The saturation field of the extended Hubbard model on the honeycomb bilayer

Spin-½ electrons move on an infinite two-dimensional lattice with sites A, B, C and D in each cell. Each cell's bonds, with the far end's cell offset in brackets, are of two types:
  α: A–B, C–D, B–A(1,0), D–C(1,0), B–A(0,1), D–C(0,1)
  β (between the layers): A–C, B–D
Each site has four bonds.

  H = Σ_bonds [−t T_ij + V q_i q_j] + Σ_sites (U/2) q_i²,

with T_ij = Σ_σ (c†_iσ c_jσ + h.c.) and q_i = n_i − 1. Here t = 1, V = 1 and U = 16. There is n = 1 electron per site. A field adds −ω times the total Sᶻ. What is the least ω = ω_c at which the state with all spins up is a ground state?

Bounds are rounded outwards (lower ones down, upper ones up), and Lanczos's values of Δ up; a tiny safety margin can shift even round values. Percentages come from the printed bounds.

A lower bound on ω_c. The polarized state cannot hop, and is an eigenstate of H with energy 0 per site. If one flipped spin changes H by Δ, a dilute gas of them wins for ω < −Δ. Apply S⁻_A − S⁻_B − S⁻_C + S⁻_D, summed over the cells R with phase exp(ik·R) at k = (0, 0). Lanczos's recursion from this state has the diagonal elements 0, 15, 16, 15.96, ≈16.126 and squared couplings 16, 18, 50/3, 33472/1875. Numbers marked ≈ are rounded from exact fractions, which the later steps use. Two vectors give Δ = 7.5 − √(56.25 + 16) ≤ −1.0000, and further ones −1.0658, −1.0701 and −1.0704.
A larger basis has every configuration, up to translation, that H reaches in a few steps from a flip within one site. With 116 of them, the lowest Δ is about −1.070 at k = (0, 0), −0.970 at (0, π/2), −0.805 at (0, π), −0.938 at (π/3, −π/3), −0.672 at (2π/3, −2π/3), −0.903 at (2π/3, 2π/3) and −0.806 at (π, π/2). At k = (0, 0) the proved bounds are:
steps | configurations | ω_c is at least
1 | 20 | 0.9999
2 | 56 | 1.0660
3 | 116 | 1.0701
4 | 200 | 1.0704
Going on to 776 configurations adds nothing at this precision.
The flip can also fall apart. A hole at k = (0, 0) changes H by at most 4.0000, and a distant down electron at k = (0, 0) by at most 4.0000, which together prove nothing.

An upper bound. Spread the terms of one cell of H − ωSᶻ over equivalent places in a cluster operator h, or in several (I, II, …). The whole is then a positive sum of symmetric copies of these, so if all spins up is lowest in each, it is an exact ground state. The table has the least ω for which this was proved, with each type of term's total shared equally and with the shares optimized. In equal sharing, each of several clusters counts once for every symmetric copy that it has per cell. All sites are equivalent. Sites are named by position, so B10 is site B of cell (1,0).
row | sites | bonds | equal weights | optimized | excess over 1.0704 | seconds
(a) | A00 C00; A00 B00 | 1β; 1α | 4.001 | 4.001 | 274% | <0.1
(b) | A00 B00 C00 | 1α 1β | 5.080 | 2.776 | 159% | <0.1
(c) | A00 B00 C00 D00 | 2α 2β | 2.655 | 2.655 | 148% | <0.1
(d) | A00 B00 D00 A01 | 2α 1β | 3.870 | 1.922 | 80% | <0.1
(e) | A00 B00 C00 D00 A01 | 3α 2β | 2.701 | 1.813 | 69% | 0.8
(f) | A00 B00 D00 A01 A10 | 3α 1β | 4.001 | 1.521 | 42% | 0.1
(g) | A00 B00 C00 D00 A01 C01 | 4α 3β | 2.311 | 1.703 | 59% | 0.5
(h) | A00 B00 C00 D00 A01 A10 | 4α 2β | 2.975 | 1.432 | 34% | 2
(i) | A00 B00 C00 D00 A01 C01 A10 | 5α 3β | 2.566 | 1.386 | 29% | 4

Row (a), with sites numbered from 1 as listed, has bonds β 12 in I and α 12 in II. At ω = 4.01, take
  h on I = −2 T_12 + 8(q_1² + q_2²)/2 + 2 q_1 q_2 − 4.01(Sᶻ_1 + Sᶻ_2)/2.
  h on II = −6 T_12 + 24(q_1² + q_2²)/2 + 6 q_1 q_2 − 12.03(Sᶻ_1 + Sᶻ_2)/2.
All spins up has −2.005 and −6.015. With Sᶻ lower by ½, 1, 3/2, … the lowest levels exceed that by about 3.00, 0.005, 5.01, 4.01 on I; 9.01, 0.02, 15.02, 12.03 on II. So ω_c ≤ 4.01. The table's 4.001 has a separate certificate, not shown, with less rounded coefficients.

Row (b) has bonds α 12, β 13. At ω = 2.78, take
  h = −6 T_12 − 2 T_13 + 24.913 q_1² + 7.324 q_2² − 0.237 q_3² + 6 q_1 q_2 + 2 q_1 q_3 − 5.557 Sᶻ_1 − 4.75 Sᶻ_2 − 0.813 Sᶻ_3.
All spins up has −5.56. The levels exceed that by about 0.003, 0.006, 0.38, 1.03, 10.24, 11.12. So ω_c ≤ 2.78. The table's 2.776 has a separate certificate.

Row (f) has bonds α 12 24 25, β 23. At ω = 1.53, take
  h = −6(T_12 + T_24 + T_25)/3 − 2 T_23 + 4.859(q_1² + q_4² + q_5²)/3 + 25.521 q_2² + 1.62 q_3² + 6(q_1 q_2 + q_2 q_4 + q_2 q_5)/3 + 2 q_2 q_3 − 2.303(Sᶻ_1 + Sᶻ_4 + Sᶻ_5)/3 − 3.049 Sᶻ_2 − 0.768 Sᶻ_3.
All spins up has −3.06. The levels exceed that by about 1.38, 0.007, 1.52, 0.48, 2.09, 1.03, 2.76, 1.63, 6.67, 6.12. So ω_c ≤ 1.53. The table's 1.521 has a separate certificate.

Row (h) has bonds α 12 25 26 34, β 13 24. At ω = 1.44, take
  h = −3.344 T_12 − 2.314(T_25 + T_26)/2 − 0.342 T_34 − 0.556 T_13 − 1.444 T_24 + 3.998 q_1² + 24.145 q_2² − 0.014 q_3² + 1.858 q_4² + 2.013(q_5² + q_6²)/2 − 9.493 q_1 q_2 + 17.625(q_2 q_5 + q_2 q_6)/2 − 2.132 q_3 q_4 − 3.012 q_1 q_3 + 5.012 q_2 q_4 − 1.422 Sᶻ_1 − 2.552 Sᶻ_2 − 0.323 Sᶻ_3 − 0.611 Sᶻ_4 − 0.852(Sᶻ_5 + Sᶻ_6)/2.
All spins up has −2.88. The levels exceed that by about 0.008, 0.005, 0.008, 0.01, 0.01, 0.02, 0.74, 0.95, 1.52, 1.84, 5.40, 5.76. So ω_c ≤ 1.44. The table's 1.432 has a separate certificate.

Row (i) is best, and equal weights reach only 2.311. Result: 1.0704 ≤ ω_c ≤ 1.386. So no larger complex can lie more than 0.3156 per flip below the best of the trial states. The upper bound comes from row (i), by a separate certificate that is not shown.